Free energy of the Ising antiferromagnet in a field on the hyperoctagon lattice with two types of bond

The infinite hyperoctagon lattice has sites A, B, C and D in each cell (x,y,z). With a bare letter meaning cell 0, the bonds of type 1 are the translates of A–C(1,0,0), A–D(0,0,−1), B–C and B–D; those of type 2 are the translates of A–B and C–D(0,1,0). Each site has a spin + or −, and δᵢⱼ is 1 for equal spins and 0 otherwise, while uᵢ is 1 for + and 0 for −. The Boltzmann weight has a factor (1/2)^δᵢⱼ for each bond of type 1, (1/3)^δᵢⱼ for each bond of type 2 and (5/3)^uᵢ for each site. Up to a shift of the energy's zero, that is H = −ΣJσᵢσⱼ − hΣσᵢ with βJ₁ = −0.347, βJ₂ = −0.549 and βh = 0.255. Z sums these weights on a box of N sites with free boundaries. Bound p = lim (ln Z)/N, which is −βf per site.

Bounds are rounded outwards (lower ones down, upper ones up), and the gaps between them come from the printed numbers.

Label sublattices by x + y + z mod 2, and give the states +, − independent probabilities (1/5, 4/5) on A₀, B₁, C₀ and D₀; (7/8, 1/8) on A₁, B₀, C₁ and D₁. By Gibbs–Bogoliubov, p is at least any state's entropy plus its mean log weight, here 0.4386 + (11/40) ln(1/2) + (11/80) ln(1/3) + (43/80) ln(5/3), so p ≥ 0.3714.

Order the sites by z, then y, then x, then letter, and write the weight as a product of one factor W per site, which depends on that site and on a few earlier ones, its shield. Summing over the last site turns its W into a number R(shield), and so on backwards, so each site multiplies Z by between min R and max R. Moving a positive factor from some sites in one W to their translates in another leaves p unchanged, and can make R more even. Each site is numbered 0, and its shield 1, 2, … is the first k of its list, but always includes those before the semicolon, with which it interacts.
A: D(0,0,−1); C(0,−1,0), A(−1,0,0), C(1,−1,0), D(1,0,−1), D(1,1,−1), D(0,1,−1), D(−1,0,0), C(2,−1,0), D(−1,1,−1)
B: A; C(0,−1,0), A(−1,0,0), D(0,1,−1), D(−1,0,0), D(−1,1,−1), C(1,−1,0), D(−1,−1,0), C(−1,0,0), D(0,−1,0)
C: B, A(−1,0,0); D(0,1,−1), D(−1,1,−1), C(−1,0,0), D(0,2,−1), D(−1,0,0), D(1,1,−1), A, D(1,2,−1)
D: B, C(0,−1,0); D(−1,0,0), D(−1,−1,0), C(1,−1,0), D(0,−1,0), C, A, D(1,−1,0), D(1,0,−1)

With nothing moved, only the sites that interact with site 0 matter.
A: W = (1/2)^δ₀₁ · (5/3)^u₀, so R(+) = 5/6 + 1 = 11/6, R(−) = 5/3 + 1/2 = 13/6.
B: W = (1/3)^δ₀₁ · (5/3)^u₀, so R(+) = 5/9 + 1 = 14/9, R(−) = 5/3 + 1/3 = 2.
C: W = (1/2)^(δ₀₁ + δ₀₂) · (5/3)^u₀, so R(++) = 5/12 + 1 = 17/12, R(+−) = R(−+) = 5/6 + 1/2 = 4/3, R(−−) = 5/3 + 1/4 = 23/12.
D: W = (1/2)^δ₀₁ · (1/3)^δ₀₂ · (5/3)^u₀, so R(++) = 5/18 + 1 = 23/18, R(+−) = 5/6 + 1/3 = 7/6, R(−+) = 5/9 + 1/2 = 19/18, R(−−) = 5/3 + 1/6 = 11/6.
Hence 11/6 × 14/9 × 4/3 × 19/18 ≤ e^(4p) ≤ 13/6 × 2 × 23/12 × 11/6, and 0.347 ≤ p ≤ 0.681.

At k = 1, move factors from 1 of A to 0 of D; 1 of B to 0 of A; 2 of C to 0 of A; 1 of C to 0 of B; 1 of D to 0 of B and 2 of D to 0 of C.
A: W = (1/2)^δ₀₁ · (5/3)^u₀ · (11/10)^u₁ · (6/7)^u₀ · (9/10)^u₀, so R(+) = 99/140 + 11/10 = 253/140, R(−) = 9/7 + 1/2 = 25/14.
B: W = (1/3)^δ₀₁ · (5/3)^u₀ · (7/6)^u₁ · (9/10)^u₀ · (8/9)^u₀, so R(+) = 14/27 + 7/6 = 91/54, R(−) = 4/3 + 1/3 = 5/3.
C: W = (1/2)^(δ₀₁ + δ₀₂) · (5/3)^u₀ · (10/9)^(u₁ + u₂) · (5/6)^u₀, so R(++) = 0.4287 + 1.2346 ≈ 1.663, R(+−) = R(−+) = 0.7716 + 0.5556 ≈ 1.327, R(−−) = 1.389 + 0.250 = 1.639.
D: W = (1/2)^δ₀₁ · (1/3)^δ₀₂ · (5/3)^u₀ · (10/11)^u₀ · (9/8)^u₁ · (6/5)^u₂, so R(++) = 15/44 + 27/20 = 93/55, R(+−) = 75/88 + 3/8 = 27/22, R(−+) = 20/33 + 3/5 = 199/165, R(−−) = 50/33 + 1/6 = 37/22.
Hence, rounding outwards, 25/14 × 5/3 × 1.327 × 199/165 ≤ e^(4p) ≤ 253/140 × 91/54 × 1.664 × 93/55, and 0.390 ≤ p ≤ 0.538.

At k = 2, move factors from 1,2 of B to 0,2 of A; 1,2 of D to 0,2 of B; 1 of A to 0 of D; 1 of B to 0 of A; 2 of C to 0 of A; 1 of C to 0 of B; 1 of D to 0 of B and 2 of D to 0 of C.
A: W = (1/2)^δ₀₁ · (5/3)^u₀ · (6/7)^(u₀ + δ₀₂) · (14/13)^u₁ · (10/11)^u₀, so R(++) = 0.599 + 1.077 = 1.676, R(+−) = 0.699 + 0.923 = 1.622, R(−+) = 1.113 + 0.500 = 1.613, R(−−) = 1.2987 + 0.4286 ≈ 1.727.
B: W = (1/3)^δ₀₁ · (5/3)^u₀ · (7/6)^(u₁ + δ₁₂) · (11/8)^δ₀₂ · (10/11)^u₀ · (8/9)^u₀, so R(++) = 0.840 + 1.361 = 2.201, R(+−) = 0.524 + 1.604 = 2.128, R(−+) = 1.852 + 0.333 = 2.185, R(−−) = 1.571 + 0.535 = 2.106.
C: W = (1/2)^(δ₀₁ + δ₀₂) · (5/3)^u₀ · (11/10)^(u₁ + u₂) · (9/11)^u₀, so R(++) = 33/80 + 121/100 = 649/400, R(+−) = R(−+) = 3/4 + 11/20 = 13/10, R(−−) = 15/11 + 1/4 = 71/44.
D: W = (1/2)^δ₀₁ · (1/3)^δ₀₂ · (5/3)^u₀ · (8/11)^δ₁₂ · (13/14)^u₀ · (9/8)^u₁ · (11/9)^u₂, so R(++) = 65/252 + 1 = 317/252, R(+−) = 195/224 + 3/8 = 279/224, R(−+) = 715/1134 + 11/18 = 704/567, R(−−) = 260/231 + 4/33 = 96/77.
Hence, rounding outwards, 1.613 × 2.105 × 13/10 × 704/567 ≤ e^(4p) ≤ 1.728 × 2.202 × 649/400 × 317/252, and 0.425 ≤ p ≤ 0.513.

Next, arbitrary moved factors are optimized for each side separately, the lower one by a local search. The upper bound is then the Markov entropy decomposition, which replaces the entropy per site by that of a site given its shield. Gaps are relative to Δ = p − 0.3273, the gain over uniformly random states, which is 0.142 at the midpoint of the best bounds.
k | shield states | p ≥ | p ≤ | gap/Δ | time
1 | 12 | 0.415 | 0.532 | 82% | 0.06 s
2 | 16 | 0.440 | 0.501 | 43% | 0.06 s
3 | 32 | 0.463 | 0.478 | 11% | 0.06 s
4 | 64 | 0.463 | 0.476 | 9.2% | 0.08 s
6 | 256 | 0.4671 | 0.4718 | 3.3% | 0.1 s
8 | 1,024 | 0.4681 | 0.4704 | 1.6% | 0.5 s
10 | 4,096 | 0.4684 | 0.4700 | 1.1% | 3 s

The Bethe approximation, 0.4690, is not excluded by the bounds. At k = 6, the upper bound is 0.681 with nothing moved, 0.5319 with one-site factors, 0.4723 with pairs and 0.4718 with triples, as with all factors.

The local distribution that attains the k = 10 upper bound has, uncertified, ⟨δᵢⱼ⟩ = 0.334 on type 1, ⟨δᵢⱼ⟩ = 0.256 on type 2 and ⟨uᵢ⟩ = 0.542, against 0.275, 0.275 and 0.538 in the product state. With the weight (5/3)^(uᵢ) changed to w^(uᵢ), the bounds on p are these.
w | product state ≥ | k = 6 ≥ | k = 6 ≤
6/5 | 0.198 | 0.2932 | 0.2983
4/3 | 0.252 | 0.3480 | 0.3530
3/2 | 0.314 | 0.4104 | 0.4152
5/3 | 0.371 | 0.4671 | 0.4718
2 | 0.471 | 0.5677 | 0.5719
5/2 | 0.597 | 0.6946 | 0.6982
4 | 0.880 | 0.9763 | 0.9786